Four strictly correlated electrons in a dot of 12 squares

In the continuous plane, the density ρ is constant on unit squares, listed with their lowest corners: A (1,0) 0.1, B (0,1) 0.3, C (1,1) 0.2, D (2,1) 0.1, E (0,2) 0.95, F (2,2) 0.15, G (3,2) 0.1, H (4,2) 0.05, J (0,3) 0.55, K (1,3) 0.35, L (2,3) 0.2, M (0,4) 0.95. Pairs at distance d repel with w = 1/d. V is the least mean repulsion of any plan, a joint distribution of the 4 positions with density ρ.

Bounds on V are rounded outwards (lower ones down, upper ones up). Gaps come from the printed numbers.

With ∫rρ = (4.05, 12.2) and ∫r²ρ ≈ 49.7667, the mean d² of a pair is at most (2/3)(49.7667 − 165.2425/4) ≈ 5.6374, which would need a fixed centre of mass. As w is falling and convex in d², V ≥ 2.527.

A plan on cell centres becomes a continuous one, with the same distances, when all particles slide together across their cells. This one gives V ≤ 3.463:
probability | cells | d² | repulsion, rounded
0.05 | AEJL | 5, 10, 10, 1, 5, 4 | 0.447 + 0.316 + 0.316 + 1.000 + 0.447 + 0.500 = 3.026
0.05 | AEKM | 5, 9, 17, 2, 4, 2 | 0.447 + 0.333 + 0.243 + 0.707 + 0.500 + 0.707 = 2.937
0.15 | BEKM | 1, 5, 9, 2, 4, 2 | 1.000 + 0.447 + 0.333 + 0.707 + 0.500 + 0.707 = 3.694
0.1 | BELM | 1, 8, 9, 5, 4, 5 | 1.000 + 0.354 + 0.333 + 0.447 + 0.500 + 0.447 = 3.081
0.05 | BJLM | 4, 8, 9, 4, 1, 5 | 0.500 + 0.354 + 0.333 + 0.500 + 1.000 + 0.447 = 3.134
0.05 | CEJM | 2, 5, 10, 1, 4, 1 | 0.707 + 0.447 + 0.316 + 1.000 + 0.500 + 1.000 = 3.970
0.15 | CEKM | 2, 4, 10, 2, 4, 2 | 0.707 + 0.500 + 0.316 + 0.707 + 0.500 + 0.707 = 3.437
0.1 | DEJM | 5, 8, 13, 1, 4, 1 | 0.447 + 0.354 + 0.277 + 1.000 + 0.500 + 1.000 = 3.578
0.15 | EFJM | 4, 1, 4, 5, 8, 1 | 0.500 + 1.000 + 0.500 + 0.447 + 0.354 + 1.000 = 3.801
0.1 | EGJM | 9, 1, 4, 10, 13, 1 | 0.333 + 1.000 + 0.500 + 0.316 + 0.277 + 1.000 = 3.426
0.05 | EHJM | 16, 1, 4, 17, 20, 1 | 0.250 + 1.000 + 0.500 + 0.243 + 0.224 + 1.000 = 3.217

For a lower bound, take any plan and round each coordinate up or down at random, independently and without bias, to a mesh of spacing h. That adds a variance of h²/6 on average, so if w″ ≤ κ the repulsion rises by at most κh²/6 for each pair and axis, or 2κh² in all. Lowering 1/d to (3c² − d²)/(2c³) for d < c makes κ = 2/c³. Whatever the plan, each cell's weight goes equally to its corners, giving node occupations m. So for any potential u on the nodes, the rounded plan costs at least the mesh bound, Σmu + min(repulsion − Σu), minimized over all their configurations. For h = 1 and c = 2.2, with an optimal u rounded:
y = 0, x = 1, 2: m = 0.025, 0.025; u = 0.219, 0.175
y = 1, x = 0, 1, 2, 3: m = 0.075, 0.15, 0.1, 0.025; u = 0.493, 0.586, 0.453, 0.245
y = 2, x = 0, 1, 2, 3, 4, 5: m = 0.3125, 0.3625, 0.1125, 0.0875, 0.0375, 0.0125; u = 0.813, 0.943, 0.761, 0.414, 0.178, 0
y = 3, x = 0, 1, 2, 3, 4, 5: m = 0.375, 0.4625, 0.175, 0.1125, 0.0375, 0.0125; u = 0.99, 1.13, 0.902, 0.524, 0.221, 0.018
y = 4, x = 0, 1, 2, 3: m = 0.375, 0.4625, 0.1375, 0.05; u = 0.9, 1.01, 0.811, 0.463
y = 5, x = 0, 1: m = 0.2375, 0.2375; u = 0.591, 0.677
Rounded down, Σmu is 3.2701 and the minimum is −0.6324, with particles at (1, 2), (1, 3), (5, 3) and (0, 4).

Finer meshes, with upper bounds from sliding plans across cells of side h (the best of which stands for V in gap/V), give
h | nodes | c | mesh bound | 2κh², rounded up | V ≥ | V ≤ | gap/V | time
1 | 24 | 2.2 | 2.637 | 0.376 | 2.261 | 3.463 | 38% | 0.05 s
1/2 | 72 | 1.7 | 2.917 | 0.204 | 2.713 | 3.192 | 15% | 1 s
1/3 | 144 | 1.5 | 3.011 | 0.132 | 2.879 | 3.137 | 8.2% | 12 s

Averages over the finest plan (uncertified):
one electron in | the others' centre | nearest neighbour
A, around (1.5, 0.5) | (0.8, 3.5) | 2.3
B, around (0.5, 1.5) | (1.2, 3.5) | 1.4
C, around (1.5, 1.5) | (0.6, 3.6) | 1.7
D, around (2.5, 1.5) | (0.6, 3.5) | 2.2
E, around (0.5, 2.5) | (1.2, 3.2) | 1.4
F, around (2.5, 2.5) | (0.5, 3.4) | 2.0
G, around (3.5, 2.5) | (0.6, 3.2) | 2.7
H, around (4.5, 2.5) | (0.6, 3.1) | 3.7
J, around (0.5, 3.5) | (1.2, 3.0) | 1.3
K, around (1.5, 3.5) | (0.7, 2.8) | 1.5
L, around (2.5, 3.5) | (0.5, 2.8) | 2.0
M, around (0.5, 4.5) | (1.2, 2.6) | 1.4